Classical spins with compass and off-diagonal terms on the simple cubic lattice, with J₁, K₁ and Γ₂

The infinite simple cubic lattice consists of the integer points (x, y, z), with metric R² = x² + y² + z². Each site has a classical unit vector S in three dimensions, and each pair of class 1 has the energy J₁ S·S′ + K₁(n·S)(n·S′) and each pair of class 2 has the energy −Γ₂ n_αn_β(S_αS′_β + S_βS′_α). For the separation (x, y, z) from S to S′, n is the shortest integer vector along it, and α, β are the axes on which n is not zero.

class | R² | example | pairs per site
1 | 1 | (0,0,0) to (1,0,0) | 3
2 | 2 | (0,0,0) to (1,1,0) | 6

Bound the ground-state energy per site, E₀, for (J₁, K₁, Γ₂) = (2, 3, −2), (−4, 2, 3), (−4, −1, −1) and (−4, 5, 1).

Decimal bounds are rounded outwards (lower ones down, upper ones up). Gaps come from the printed bounds.

The Luttinger–Tisza method relaxes |S| = 1 on every site to ⟨|S|²⟩ = 1 on average. The energy is then a quadratic form in Fourier modes, so E₀ ≥ min λ(k), where λ is the lowest eigenvalue of Λ = ½ Σ M e^(ik·r), summed over the separations r, with M the matrix of a bond S·MS′. Here k·r = ux + vy + wz. The nonzero upper entries are
Λ(x,x) = J₁(cos u + cos v + cos w) + K₁ cos u
Λ(x,y) = 2Γ₂ sin u sin v
Λ(x,z) = 2Γ₂ sin u sin w
Λ(y,y) = J₁(cos u + cos v + cos w) + K₁ cos v
Λ(y,z) = 2Γ₂ sin v sin w
Λ(z,z) = J₁(cos u + cos v + cos w) + K₁ cos w

Symmetric points of the zone, with some exact eigenvalues, are:
k₁ = (0°, 0°, 0°): 3J₁ + K₁ (×3)
k₂ = (180°, 0°, 0°): J₁ − K₁, J₁ + K₁ (×2)
k₃ = (180°, 180°, 0°): −J₁ − K₁ (×2), K₁ − J₁
k₄ = (180°, 180°, 180°): −3J₁ − K₁ (×3)

For (2, 3, −2), the largest singular value of M is 5 in class 1 and 2 in class 2, so term by term E₀ ≥ −3·5 − 6·2 = −27.
In floating point, λ = 9, −1, −5, −9 at the symmetric points. The least found is −10.5313, at k = (124.2°, 124.2°, 124.2°). A grid of N steps along each reciprocal period misses at most B(2π/N)²/8, where B sums bounds on Λ's second derivatives in those phases. With B = 39, the grids N = 8, 64, 8192 (refined only where needed, in interval arithmetic) have the least λ = −10.3640, −10.5309, −10.5312, and so prove E₀ ≥ −13.4, −10.578, −10.5313, in 0.6 s. The eigenvector there is linearly polarized.
Noncoplanar spins, optimized in the 27-site cell with periods (3,0,0), (0,3,0), (0,0,3) (directions not listed), have energies per site, coupling by coupling, of (−2.74618, −1.38755, −5.69521) and E ≤ −9.8289. So −10.5313 ≤ E₀ ≤ −9.8289. Relative to the size of the upper bound, the gaps were 175% (terms) and 7.1% (Luttinger–Tisza).

For (−4, 2, 3), the largest singular value of M is 4 in class 1 and 3 in class 2, so term by term E₀ ≥ −3·4 − 6·3 = −30.
Here λ = −10, −6, 2, 10 at the symmetric points. The least found is −23/2, at k = (60°, 60°, 0°). With B = 42, the grids N = 8, 64, 8192 have the least λ = −11.2426, −11.4951, −11.5000, and so prove E₀ ≥ −14.5, −11.546, −11.5001, in 1 s. The eigenvector there is linearly polarized.
Coplanar spins, optimized in the 6-site cell with periods (1,0,0), (0,1,1), (0,3,−3) (directions not listed), have energies (−9.84451, 1.50032, −1.99866) and E ≤ −10.3428. So −11.5001 ≤ E₀ ≤ −10.3428. The gaps were 190% (terms) and 11% (Luttinger–Tisza).

For (−4, −1, −1), the largest singular value of M is 5 in class 1 and 1 in class 2, so term by term E₀ ≥ −3·5 − 6·1 = −21.
Here λ = −13, −5, 3, 13 at the symmetric points. The least found is −13, at k₁. With B = 27, the grids N = 8, 64, 8192 each have the least λ = −13, and so prove E₀ ≥ −15.1, −13.033, −13.0001, in 0.1 s.
Parallel spins along (−1,0,0) have energies (−12, −1, 0) and E = −13. So −13.0001 ≤ E₀ ≤ −13. The gaps were 62% (terms) and 0.00077% (Luttinger–Tisza, all from the grid and rounding).

For (−4, 5, 1), the largest singular value of M is 4 in class 1 and 1 in class 2, so term by term E₀ ≥ −3·4 − 6·1 = −18.
Here λ = −7, −9, −1, 7 at the symmetric points. The least found is −9, at k₂. With B = 18, the grids N = 8, 64, 8192 each have the least λ = −9, and so prove E₀ ≥ −10.4, −9.022, −9.0001, in 0.3 s.
Collinear spins with periods (1,0,0), (0,1,0), (0,0,2), pointing along [0,0,−1] at (0,0,0); [0,0,1] at (0,0,1), have energies (−4, −5, 0) and E = −9. So −9.0001 ≤ E₀ ≤ −9. The gaps were 100% (terms) and 0.0011% (Luttinger–Tisza, all from the grid and rounding).